Order of two Bloch levels at L in a face-centred cubic lattice with space group Fd3̄

A particle in the infinite continuum has H = −∇² + V, with

V = −C₁ − 0.2 C₂
C₁ = sin(x + y) sin z + cos(x − y) cos z
C₂ = cos(6x + 2y) − cos(6x − 2y) + cyclic

Lengths are in units of a/2π and energies of (2πħ/a)²/2m, for a cube of side a. Reciprocal vectors G = (h, j, l) have integer entries that are all even or all odd, and |G|² = h² + j² + l².

At Bloch vector k = (1/2, 1/2, 1/2), sector A is odd under (x, y, z) → (−y, −z, −x). Sector B is even under (−y, −z, −x). Bound their lowest levels, E_A and E_B, and Δ = E_B − E_A. “+ cyclic” adds the two images, under x → y → z → x, of all the terms before it in its sum.

Bounds are rounded outwards (lower ones down, upper ones up), and each term in a sum's upper bound is rounded up. Percentages, and bounds on Δ for this V, come from the printed numbers.

Term by term V ≥ −(1×2 + 0.2×6) = −3.2, and subdividing the cell proves V ≥ v = −2.62.

Sector A has symmetrized waves of kinetic energy 0.75, 2.75, 4.75, …, of which eight are needed.

function | kinetic energy t | mean square
f₁ = sin(x/2 + y/2 + z/2) | 0.75 | 1/2
f₂ = sin(3x/2 − y/2 − z/2) + cyclic | 2.75 | 3/2
f₃ = sin(3x/2 + 3y/2 − z/2) + cyclic | 4.75 | 3/2
f₄ = sin(3x/2 + 3y/2 + 3z/2) | 6.75 | 1/2
f₅ = sin(11x/2 + 3y/2 − z/2) + cyclic | 32.75 | 3/2
f₆ = sin(11x/2 − 5y/2 − z/2) + cyclic | 36.75 | 3/2
f₇ = sin(13x/2 − 3y/2 + z/2) + cyclic | 44.75 | 3/2
f₈ = sin(13x/2 + 5y/2 + z/2) + cyclic | 48.75 | 3/2

C₁f₁ = (1/4) f₁ + (1/4) f₂ + (1/4) f₃ − (1/4) f₄
C₂f₁ = −(1/2) f₅ + (1/2) f₆ − (1/2) f₇ + (1/2) f₈
Vf₁ = −0.25 f₁ − 0.25 f₂ − 0.25 f₃ + 0.25 f₄ + 0.1 f₅ − 0.1 f₆ + 0.1 f₇ − 0.1 f₈

So f₁ has energy θ = 0.75 − 0.25 = 0.5, and squared couplings (after normalization) w₂ = 0.25²×3 = 0.1875, w₃ = 0.25²×3 = 0.1875, w₄ = 0.25² = 0.0625, w₅ = 0.1²×3 = 0.03, w₆ = 0.1²×3 = 0.03, w₇ = 0.1²×3 = 0.03 and w₈ = 0.1²×3 = 0.03. Orthogonal to f₁, H ≥ t + v ≥ 2.75 − 2.62 = 0.13. By the Schur complement, any E below 0.13 with Σ w/(t + v − E) ≤ θ − E is a lower bound. At E = −0.19 the sum is 0.1875/0.32 + 0.1875/2.32 + 0.0625/4.32 + 0.03/30.32 + 0.03/34.32 + 0.03/42.32 + 0.03/46.32 ≤ 0.586 + 0.081 + 0.015 + 0.001 + 0.001 + 0.001 + 0.001 = 0.686, and θ − E = 0.69, so E_A ≥ −0.19. Temple's inequality gives nothing from f₁, since 0.13, the bound on the sector's second level, doesn't exceed θ. V averages 0.5 in f₂, so f₁ + u f₂ has energy (0.5 − 1.5 u + 9.75 u²)/(1 + 3 u²), and u = 0.089 gives E_A ≤ 0.44.

Sector B starts at t = 0.75, 2.75, 4.75, …, of which eight are needed.

function | t | mean square
g₁ = cos(x/2 + y/2 + z/2) | 0.75 | 1/2
g₂ = cos(3x/2 − y/2 − z/2) + cyclic | 2.75 | 3/2
g₃ = cos(3x/2 + 3y/2 − z/2) + cyclic | 4.75 | 3/2
g₄ = cos(3x/2 + 3y/2 + 3z/2) | 6.75 | 1/2
g₅ = cos(11x/2 + 3y/2 − z/2) + cyclic | 32.75 | 3/2
g₆ = cos(11x/2 − 5y/2 − z/2) + cyclic | 36.75 | 3/2
g₇ = cos(13x/2 − 3y/2 + z/2) + cyclic | 44.75 | 3/2
g₈ = cos(13x/2 + 5y/2 + z/2) + cyclic | 48.75 | 3/2

C₁g₁ = −(1/4) g₁ + (1/4) g₂ + (1/4) g₃ − (1/4) g₄
C₂g₁ = (1/2) g₅ − (1/2) g₆ − (1/2) g₇ + (1/2) g₈
Vg₁ = 0.25 g₁ − 0.25 g₂ − 0.25 g₃ + 0.25 g₄ − 0.1 g₅ + 0.1 g₆ + 0.1 g₇ − 0.1 g₈

Here θ = 0.75 + 0.25 = 1, and w₂ = 0.25²×3 = 0.1875, w₃ = 0.25²×3 = 0.1875, w₄ = 0.25² = 0.0625, w₅ = 0.1²×3 = 0.03, w₆ = 0.1²×3 = 0.03, w₇ = 0.1²×3 = 0.03 and w₈ = 0.1²×3 = 0.03. E must stay below 2.75 − 2.62 = 0.13. At E = −0.07 the sum is 0.1875/0.2 + 0.1875/2.2 + 0.0625/4.2 + 0.03/30.2 + 0.03/34.2 + 0.03/42.2 + 0.03/46.2 ≤ 0.938 + 0.086 + 0.015 + 0.001 + 0.001 + 0.001 + 0.001 = 1.043, and θ − E = 1.07, so E_B ≥ −0.07. Temple fails, as 0.13 ≤ θ. V averages −0.5 in g₂, so g₁ + u g₂ has energy (1 − 1.5 u + 6.75 u²)/(1 + 3 u²), and u = 0.18 gives E_B ≤ 0.87.

So far −0.51 ≤ Δ ≤ 1.06, which leaves the order open. Now let P project on a sector's n functions of least kinetic energy, listed above or not. Ritz's upper bound ignores the rest. Schur's lower bound keeps the couplings to them, but lowers V to −2.62 among them. Aronszajn's lowers W = V + 2.62 ≥ 0 to WP(PWP)⁻¹PW, and also bounds the second level, which Temple's inequality needs.

sector | n | Ritz (upper) | Schur | Aronszajn | Temple | (upper − best lower)/splitting | time
A | 1 | 0.50 | −0.19 | −0.13 | −2.37 | 140% | 4 ms
A | 3 | 0.384 | 0.362 | 0.362 | 0.315 | 4.9% | 4 ms
A | 7 | 0.3731 | 0.3693 | 0.3693 | 0.3298 | 0.85% | 6 ms
A | 17 | 0.3728 | 0.3694 | 0.3694 | 0.3309 | 0.76% | 8 ms
A | 40 | 0.3718 | 0.3694 | 0.3695 | 0.3402 | 0.51% | 16 ms
A | 94 | 0.3696226 | 0.3696170 | 0.3696170 | 0.3694979 | 0.0012% | 46 ms
B | 1 | 1.00 | −0.07 | −0.01 | −28.52 | 225% | 4 ms
B | 3 | 0.835 | 0.810 | 0.810 | 0.692 | 5.6% | 5 ms
B | 7 | 0.8227 | 0.8183 | 0.8183 | 0.7349 | 0.98% | 5 ms
B | 17 | 0.8220 | 0.8185 | 0.8186 | 0.7398 | 0.76% | 8 ms
B | 40 | 0.8210 | 0.8186 | 0.8186 | 0.7600 | 0.53% | 17 ms
B | 94 | 0.8188184 | 0.8188140 | 0.8188140 | 0.8186249 | 0.00098% | 47 ms

Hence 0.4491914 ≤ Δ ≤ 0.4492014, and A is lower. Among all the levels at this k (uncertified), E_A is band 1 and E_B is band 2.

First-order perturbation theory gives Δ = 0.5. Second order gives 0.5 − 0.1875/2 − 0.1875/4 − 0.0625/6 − 0.03/32 − 0.03/36 − 0.03/44 − 0.03/48 ≈ 0.3459 for A, which is provably too low, by about 5.3% of |Δ|. For B it gives 1 − 0.1875/2 − 0.1875/4 − 0.0625/6 − 0.03/32 − 0.03/36 − 0.03/44 − 0.03/48 ≈ 0.8459, which is provably too high, by about 6.0% of |Δ|.

With λV in place of V, second order predicts Δ ≈ 0.5 λ.

λ | predicted | certified Δ
−1 | −0.500 | [−0.450, −0.449]
0.25 | 0.125 | [0.124, 0.125]
0.5 | 0.250 | [0.243, 0.244]
1 | 0.500 | [0.449, 0.450]
2 | 1.00 | [0.672, 0.673]
4 | 2.00 | [0.677, 0.678]